A four-state model of the dipole moment μ_z of benzothiophene, bounded by hand

Benzothiophene, C₈H₆S, has the SMILES c1ccc2sccc2c1, whose order numbers its heavy atoms. It is held planar, with these (y, z) in Å: C1 (0.50, −2.00), C2 (−0.90, −1.98), C3 (−1.60, −0.78), C4 (−0.89, 0.42), S5 (−1.50, 2.02), C6 (0.07, 2.69), C7 (1.06, 1.76), C8 (0.53, 0.42), C9 (1.22, −0.81). Hydrogens lie on the outer bisectors, with C–H = 1.09 Å. Take the Coulomb Hamiltonian Ĥ of 10 π electrons (60 more are frozen) in 8 orbitals: π₁² π₂² π₃² π₄² π₅² of Hartree–Fock (RHF) in 6-31G, and the lowest 3 of the 4 virtual π combinations closest to the STO-3G space. A is the dipole moment μ_z, Σqz over all charges q, about the centre of nuclear charge (in D).

Keep only the RHF determinant Φ and the normalized parts π₄ π₅ → π₆ π₇ of ĤΦ, π₅ → π₆ of AΦ and π₅² → π₆² of ĤΦ. In that order, rounding defines a finite model. With rows separated by semicolons, the energy above Φ's, in 0.01 Eh, is
H = [0, 6, 0, 5; 6, 72, 0, 3; 0, 0, 33, 0; 5, 3, 0, 59],
and A = −0.385 + 0.1B, with
B = [0, 0, 54, 0; 0, 34, 34, 0; 54, 34, 1, 54; 0, 0, 54, 3].
Enclose ⟨B⟩ in the lowest eigenvector ψ of H, whose eigenvalue is E₀. Bounds are rounded outwards.

The bounds on s² and 2sΔ, and the second proof's energy U, are rounded up before they are used. Widths and the percentage come from the printed numbers.

Without its first row and column, H has Gershgorin discs that start at 72 − 3 = 69, 33 and 59 − 3 = 56. By interlacing, its second eigenvalue is at least β = 33. The discs of B give −141 ≤ B ≤ 143. A trial vector with mean energy U and variance σ² is within an angle of ψ whose sine s obeys s² ≤ σ²/(σ² + (β − U)²). If B has mean b and variance Δ² in it, splitting ψ along and across it gives b − 2sΔ − s²(b + 141) ≤ ⟨B⟩ ≤ b + 2sΔ + s²(143 − b).

Φ itself has U = b = 0, σ² = 6² + 5² = 61 and Δ² = 54² = 2916. So s² ≤ 61/(61 + 33²) ≈ 0.0531, 2sΔ ≤ 24.9, and ⟨B⟩ lies in [−33, 33].

First-order perturbation theory gives (1, −6/72, 0/33, −5/59), and 20 times that rounds to v = (20, −2, 0, −2). Then v·v = 408, Hv = (−22, −30, 0, −24) and Bv = (0, −68, 904, −6), so U = −332/408 ≈ −0.81373, σ² = 1960/408 − U² ≈ 4.1418, b = 148/408 ≈ 0.363 and Δ² = 821876/408 − b² ≈ 2014. So s² ≤ 4.1418/(4.1418 + 33.814²) ≈ 0.00361, 2sΔ ≤ 5.40, and ⟨B⟩ lies in [−6, 7].

Correcting each entry but the first by its residual over H_ii − U gives (20, −2 + 31.6/72.8, 0/33.8, −2 + 25.6/59.8), and 5 times that rounds to v = (100, −8, 0, −8). Then v·v = 10128, Hv = (−88, 0, 0, 4) and Bv = (0, −272, 4696, −24), so U = −8832/10128 ≈ −0.87203791, σ² = 7760/10128 − U² ≈ 0.0057426, b = 2368/10128 ≈ 0.234 and Δ² = 22126976/10128 − b² ≈ 2185. So s² ≤ 0.0057426/(0.0057426 + 33.872²) ≈ 5.01×10⁻⁶, 2sΔ ≤ 0.210, and ⟨B⟩ lies in [0.02, 0.45].

A second proof needs no gap. If H + λB − L is positive, its mean in ψ gives λ⟨B⟩ ≥ L − E₀ ≥ L − U, with U = −0.87203 from the last v. Each L is just under the lowest eigenvalue of H + λB, found numerically, at the best of 12 round λ of each sign. For λ = 0.001 and L = −0.87196 that matrix is [0.87196, 6, 0.054, 5; 6, 72.90596, 0.034, 3; 0.054, 0.034, 33.87296, 0.054; 5, 3, 0.054, 59.87496]. Eliminating from the last row up, exactly but shown rounded, leaves [0.454423, 5.749478, 0.049491; 5.749478, 72.755647, 0.031294; 0.049491, 0.031294, 33.872911], then [0.454351, 5.749432; 5.749432, 72.755618], and finally 0.454351 − 5.749432²/72.755618 ≈ 8×10⁻⁶. All pivots are positive, so ⟨B⟩ ≥ (−0.87196 + 0.87203)/0.001 = 0.07.

For λ = −0.001 and L = −0.87242 that matrix is [0.87242, 6, −0.054, 5; 6, 72.83842, −0.034, 3; −0.054, −0.034, 33.87142, −0.054; 5, 3, −0.054, 59.86942]. Eliminating from the last row up, exactly but shown rounded, leaves [0.454845, 5.749455, −0.04949; 5.749455, 72.688093, −0.031294; −0.04949, −0.031294, 33.871371], then [0.454772, 5.749409; 5.749409, 72.688064], and finally 0.454772 − 5.749409²/72.688064 ≈ 1×10⁻⁵. All pivots are positive, so ⟨B⟩ ≤ (−0.87242 + 0.87203)/(−0.001) = 0.39.

The second proof's interval is 1.3 times narrower than the first proof's best. Together they put ⟨B⟩ in [0.07, 0.39], and this model's ⟨A⟩ in [−0.378, −0.346] D. Diagonalization (uncertified) gives E₀ = −0.87212, a second eigenvalue of 33.0 against β = 33, and ⟨B⟩ = 0.229, of whose size the width is 140%. With all ¹A′ states of these orbitals, ⟨A⟩ would be −0.46; the bounds cover neither the truncation nor the rounding.